Certified bond orders and charges of oxazole in the Pariser–Parr–Pople model

The molecule is C₃H₃NO, with the SMILES c1cocn1. Its five heavy atoms, numbered in that order, have one π orbital each, and the five bonds are 1–2–3–4–5 and 1–5. The Hamiltonian is H = −t Σ hᵢⱼ + Σ εᵢnᵢ + U Σ nᵢ↑nᵢ↓ + Σ Vᵢⱼ(nᵢ − zᵢ)(nⱼ − zⱼ), where hᵢⱼ = Σσ (c†ᵢσ cⱼσ + h.c.) hops along a bond. Here t = 2.4 eV and U = 11.26 eV. The site energy εᵢ is −12 eV on oxygen 3, −2 eV on nitrogen 5, and 0 elsewhere. The core charge zᵢ is 2 on atom 3, and 1 elsewhere. The geometry is idealized as flat, with bonds of 1.4 Å and regular rings. The last sum has each pair of atoms once. At r Å apart, Vᵢⱼ is Ohno's form U/√(1 + (Ur/14.4)²) rounded to 0.01 eV, which at the shortest distances gives 7.59 eV at 1.40 Å and 5.54 eV at 2.265 Å.

Consider the lowest state of this finite lattice model with six π electrons and total spin S = Sᶻ = 0, or the equal mixture if there are several. We bound its expectation values of 12 local operators X, such as h₁₂, n₃, n₁↑n₁↓ and S₁·S₂. A bond's order is ⟨hᵢⱼ⟩/2.

Bounds are rounded outwards (lower ones down, upper ones up, after a tiny safety margin that can shift even round values). Ratios and percentages come from the printed numbers.

The Hückel levels are −12.935, −4.557, −1.707, 1.854 and 3.344 eV, so six free electrons close a shell below a gap of 3.561 eV. Atom by atom, the frontier orbitals are (0.51, 0.66, −0.04, −0.47, −0.29) at −1.707 eV and (0.16, −0.49, 0.21, −0.75, 0.36) at 1.854 eV. A numerical eigenvector of spin 0 over 100 determinants shows that the lowest singlet has ⟨H⟩ ≤ −25.2766 eV, against −24.7626 eV for the best determinant found, a correlation energy of 0.5140 eV. So that singlet's ⟨X⟩ lies between the least and greatest values over all moments that obey its ceiling on ⟨H⟩, make ⟨A†B⟩ a positive semidefinite matrix, and have ⟨A†Z⟩ = 0 for Z = Σnᵢ − 6 and the total Sᶻ and S⁺. They are also invariant under spin rotations. A and B run over 1, cᵢσ, nᵢ, nᵢ↑nᵢ↓, cᵢ↑cᵢ↓ and the spins Sᵢ and the families below, together with adjoints, spin-rotated images and i ↔ j.

level | added | moments | ⟨H⟩ ≥ | room under the ceiling | room/correlation energy | seconds for all X
1 | nᵢ↓cᵢ↑ on the 5 atoms | 110 | −26.7360 | 1.4594 | 284% | 1.8
2 | c†c and cc on all 10 pairs (the D, Q and G conditions); Sᶻᵢcⱼ↑ + S⁻ᵢcⱼ↓ on the 5 bonds | 325 | −25.3054 | 0.0288 | 5.6% | 9.0
3 | nᵢcⱼ↑ on the 5 bonds; c†ⱼ↓cᵢ↑cᵢ↓ on the 5 bonds; Sᶻᵢcₖ↑ + S⁻ᵢcₖ↓ on the 5 pairs i, k two bonds apart | 710 | −25.2873 | 0.0107 | 2.1% | 37
4 | stationarity conditions, ⟨[H, A†B]⟩ = 0, true of any eigenstate, for A and B of the form cᵢ↑ or nᵢ↓cᵢ↑ | 720 | −25.2871 | 0.0105 | 2.0% | 36

Each end of each interval on ⟨X⟩ has its own verified certificate.

X | free electrons | level 1 | level 2 | level 3 | level 4 | trial state
h₁₂ | 1.722 | [0.58, 1.94] | [1.399, 1.595] | [1.4431, 1.5600] | [1.4852, 1.5175] | 1.5066
h₁₅ | 0.945 | [0.24, 1.81] | [0.96, 1.21] | [1.0157, 1.1638] | [1.0775, 1.1057] | 1.0920
h₂₃ | 0.492 | [0.14, 1.60] | [0.77, 0.99] | [0.8207, 0.9462] | [0.8741, 0.8929] | 0.8837
h₃₄ | 0.598 | [0.23, 1.70] | [0.93, 1.15] | [0.9820, 1.1097] | [1.0363, 1.0541] | 1.0471
h₄₅ | 1.579 | [0.50, 1.91] | [1.30, 1.51] | [1.3500, 1.4720] | [1.3961, 1.4248] | 1.4150
h₁₂ − h₂₃ | 1.230 | [−0.77, 1.69] | [0.43, 0.80] | [0.5123, 0.7253] | [0.5977, 0.6382] | 0.6229
n₁ | 1.019 | [0.43, 1.52] | [0.891, 1.049] | [0.9214, 1.0177] | [0.9632, 0.9751] | 0.9688
n₃ | 1.906 | [1.09, 1.95] | [1.562, 1.692] | [1.5910, 1.6691] | [1.6251, 1.6366] | 1.6313
n₁↑n₁↓ | 0.260 | [−0.01, 0.59] | [0.142, 0.230] | [0.1599, 0.2137] | [0.1813, 0.1915] | 0.1867
n₃↑n₃↓ | 0.908 | [0.21, 0.95] | [0.592, 0.708] | [0.6188, 0.6883] | [0.6483, 0.6600] | 0.6547
S₁·S₂ | −0.278 | [−0.66, 0.66] | [−0.351, −0.258] | [−0.3296, −0.2744] | [−0.3078, −0.2948] | −0.3012
S₂·S₃ | −0.023 | [−0.54, 0.54] | [−0.114, −0.054] | [−0.0994, −0.0641] | [−0.0874, −0.0745] | −0.0807

Level 2 proves that bond 1–2 has a higher order than 2–3 and that the interaction lowers ⟨n₁↑n₁↓⟩. Level 4 proves that the interaction lowers ⟨S₁·S₂⟩ and that atom 1 has a positive π charge. Subtracting level 4's intervals of h₁₂ and h₂₃ would give [0.5923, 0.6434], 1.26 times as wide as bounding the difference itself. Stationarity narrows the intervals by 63% for S₂·S₃ up to 88% for n₁.

A worse trial state raises the ceiling. At level 3 the interval for h₂₃ then grows like this:

ceiling raised by | room | interval | width/√room
0 | 0.0107 | [0.8207, 0.9462] | 1.2
0.01 | 0.0207 | [0.7957, 0.9705] | 1.2
0.03 | 0.0407 | [0.7598, 1.0050] | 1.2
0.2 | 0.2107 | [0.5973, 1.1556] | 1.2

From the first row to the third, the width goes as the room to the power 0.50, near the ½ expected if the least energy at fixed ⟨X⟩ is quadratic in ⟨X⟩.